The scattering parameter of the finite-range potential 2 − r in two dimensions, |m| = 1, bounded by its Born series

In the continuum in two dimensions, H = −∇² + g v(r) (ħ = 1, mass ½), with v(r) = 2 − r for r < 1 and v = 0 beyond. At zero energy and |m| = 1 the radial function R approaches r − a/r. How tightly do N Born terms confine a at g = −4.1 and g = 25, and what changes with |m| = 2?

Bounds are rounded outwards (lower ones down, upper ones up), as is the limit on the eigenvalues x, but coefficients in formulas go to the nearest. Percentages, except shares of μ, come from the printed numbers.

Expand R/r = Σ(−g)ⁿfₙ from the free solution f₀ = 1. Later orders are bounded and solve −fₙ₊₁″ − 3fₙ₊₁′/r = v fₙ with fₙ₊₁′(1) = −2fₙ₊₁(1). Then a = m₀g − m₁g² + m₂g³ − …, with mₙ = fₙ₊₁(1).

v f₀ = 2 − r
f₁ = 1/3 − r²/4 + r³/15
m₀ = 3/20 = 0.15
v f₁ = 2/3 − r/3 − r²/2 + 23r³/60 − r⁴/15
f₂ = 293/3600 − r²/12 + r³/45 + r⁴/48 − 23r⁵/2100 + r⁶/720
m₁ = 53/1680 ≈ 0.03154762
v f₂ = 293/1800 − 293r/3600 − r²/6 + 23r³/180 + 7r⁴/360 − 359r⁵/8400 + 173r⁶/12600 − r⁷/720
f₃ = 233983/12700800 − 293r²/14400 + 293r³/54000 + r⁴/144 − 23r⁵/6300 − 7r⁶/17280 + 359r⁷/529200 − 173r⁸/1008000 + r⁹/71280
m₂ = 229879/33264000 ≈ 0.006910744
m₃ = 989137/648648000, m₄ ≈ 0.0003369775, m₅ ≈ 0.00007448781, m₆ ≈ 0.00001646634

These are moments of a positive measure μ on the eigenvalues x of the Birman–Schwinger kernel K = √v (−∇²)⁻¹ √v, and a = ∫ g dμ/(1 + gx). Here Tr K = 1/3 ≈ 0.33333 and Tr K² = 31/600 ≈ 0.051667, which exceeds each x², so 0 < x < 1/4.3. For g > −4.3, Jensen's inequality for dμ shows that (3g/20)/(1 + 53g/252) is below a for repulsion and above it for attraction. For x dμ it gives a ≤ 3g/20 − (53g²/1680)/(1 + 0.219058g). For (1 − 4.3x)dμ, whose mean is (m₁ − 4.3m₂)/(m₀ − 4.3m₁) ≈ 0.127667, it gives a ≥ 0.0318055g/(1 + 0.127667g) + 0.118195g/(1 + 10g/43). With m₀m₂ − m₁² = 21401/517440000, m₀m₃ − m₁m₂ ≈ 0.000010721 and m₁m₃ − m₂² ≈ 3.4924×10⁻⁷, the two-point Gauss rule sharpens the first formula to (3g/20 + 0.00733339g²)/(1 + 0.259207g + 0.00844407g²). Decimals are shown rounded, while these formulas, the Born sums and the bounds use unrounded ones. The tables use such rules for N moments, fixing nodes at the ends of the range as needed (Radau, Lobatto), and gaps are relative to a as found by direct integration.

At g = −4.1 the sector has no bound state, since 4.1 < 4.3:
N | Born sum | lower | upper | gap
1 | −0.6150 | −13.23 | −0.61 | 203%
2 | −1.145 | −12.02 | −4.46 | 122%
3 | −1.622 | −10.70 | −5.82 | 78%
4 | −2.053 | −8.99 | −6.208 | 45%
5 | −2.443 | −6.45 | −6.22077 | 3.7%
6 | −2.797 | −6.238 | −6.221605 | 0.26%
7 | −3.117 | −6.22191 | −6.22161976 | 0.0047%
Direct integration (uncertified) gives −6.22162025, so the four-term sum misses by 67% and the Gauss rule by 0.22%.

At g = 25 the series diverges, its radius being below m₀/m₁ ≈ 4.755:
N | Born sum | lower | upper | gap
1 | 3.750 | 0.550 | 3.75 | 488%
2 | −15.97 | 0.599 | 0.857 | 39%
3 | 92.01 | 0.623 | 0.706 | 13%
4 | −503.7 | 0.6532 | 0.689 | 5.5%
5 | 2787 | 0.6537 | 0.65671 | 0.46%
6 | −15400 | 0.655773 | 0.65652 | 0.11%
7 | 85100 | 0.655783 | 0.6558340 | 0.0078%
Direct integration (uncertified) gives 0.6558250, so the upper bound has 93% of the slack at N = 4. The hard sphere's a ≤ 1 beats the upper bound up to N = 1.

With |m| = 2, R approaches r² − a/r², R/r² = Σ(−g)ⁿfₙ, f₀ = 1 and −fₙ₊₁″ − 5fₙ₊₁′/r = v fₙ with fₙ₊₁′(1) = −4fₙ₊₁(1):
v f₀ = 2 − r
f₁ = 1/6 − r²/6 + r³/21
m₀ = 1/21 ≈ 0.04761905
v f₁ = 1/3 − r/6 − r²/3 + 11r³/42 − r⁴/21
f₂ = 13/720 − r²/36 + r³/126 + r⁴/96 − 11r⁵/1890 + r⁶/1260
m₁ = 109/30240 ≈ 0.003604497
v f₂ = 13/360 − 13r/720 − r²/18 + 11r³/252 + 13r⁴/1008 − 667r⁵/30240 + r⁶/135 − r⁷/1260
f₃ = 533/317520 − 13r²/4320 + 13r³/15120 + r⁴/576 − 11r⁵/11340 − 13r⁶/60480 + 667r⁷/2328480 − r⁸/12960 + r⁹/147420
m₂ = 769/2594592 ≈ 0.0002963857
v f₃ = 533/158760 − 533r/317520 − 13r²/2160 + 143r³/30240 + 79r⁴/30240 − 667r⁵/181440 + 7r⁶/12960 + 1223r⁷/1552320 − 3079r⁸/6985440 + 107r⁹/1179360 − r¹⁰/147420
f₄ = 54871/372556800 − 533r²/1905120 + 533r³/6667920 + 13r⁴/69120 − 143r⁵/1360800 − 79r⁶/1814400 + 667r⁷/13970880 − 7r⁸/1244160 − 1223r⁹/181621440 + 3079r¹⁰/977961600 − 107r¹¹/194594400 + r¹²/28304640
m₃ ≈ 0.00002491365
Now Tr K = 1/6 ≈ 0.16667 and Tr K² = 1/120 ≈ 0.0083333, so 0 < x < 1/10.9. For g > −10.9, 0.0163093g/(1 + 48505g/1080651) + 0.0313098g/(1 + 10g/109) ≤ a ≤ g/21 − (109g²/30240)/(1 + 3845g/46761). At g = −4.1 that is −0.28772 ≤ a ≤ −0.28664, around the integrated −0.2870416, a gap of 0.38% instead of 78%. The Gauss rule (g/21 + 0.00140893g²)/(1 + 0.105282g + 0.00174516g²) gives a ≤ −0.2870331. Numerically, the largest x is 1/11.78 instead of 1/4.524, and its share of μ 85% instead of 94%.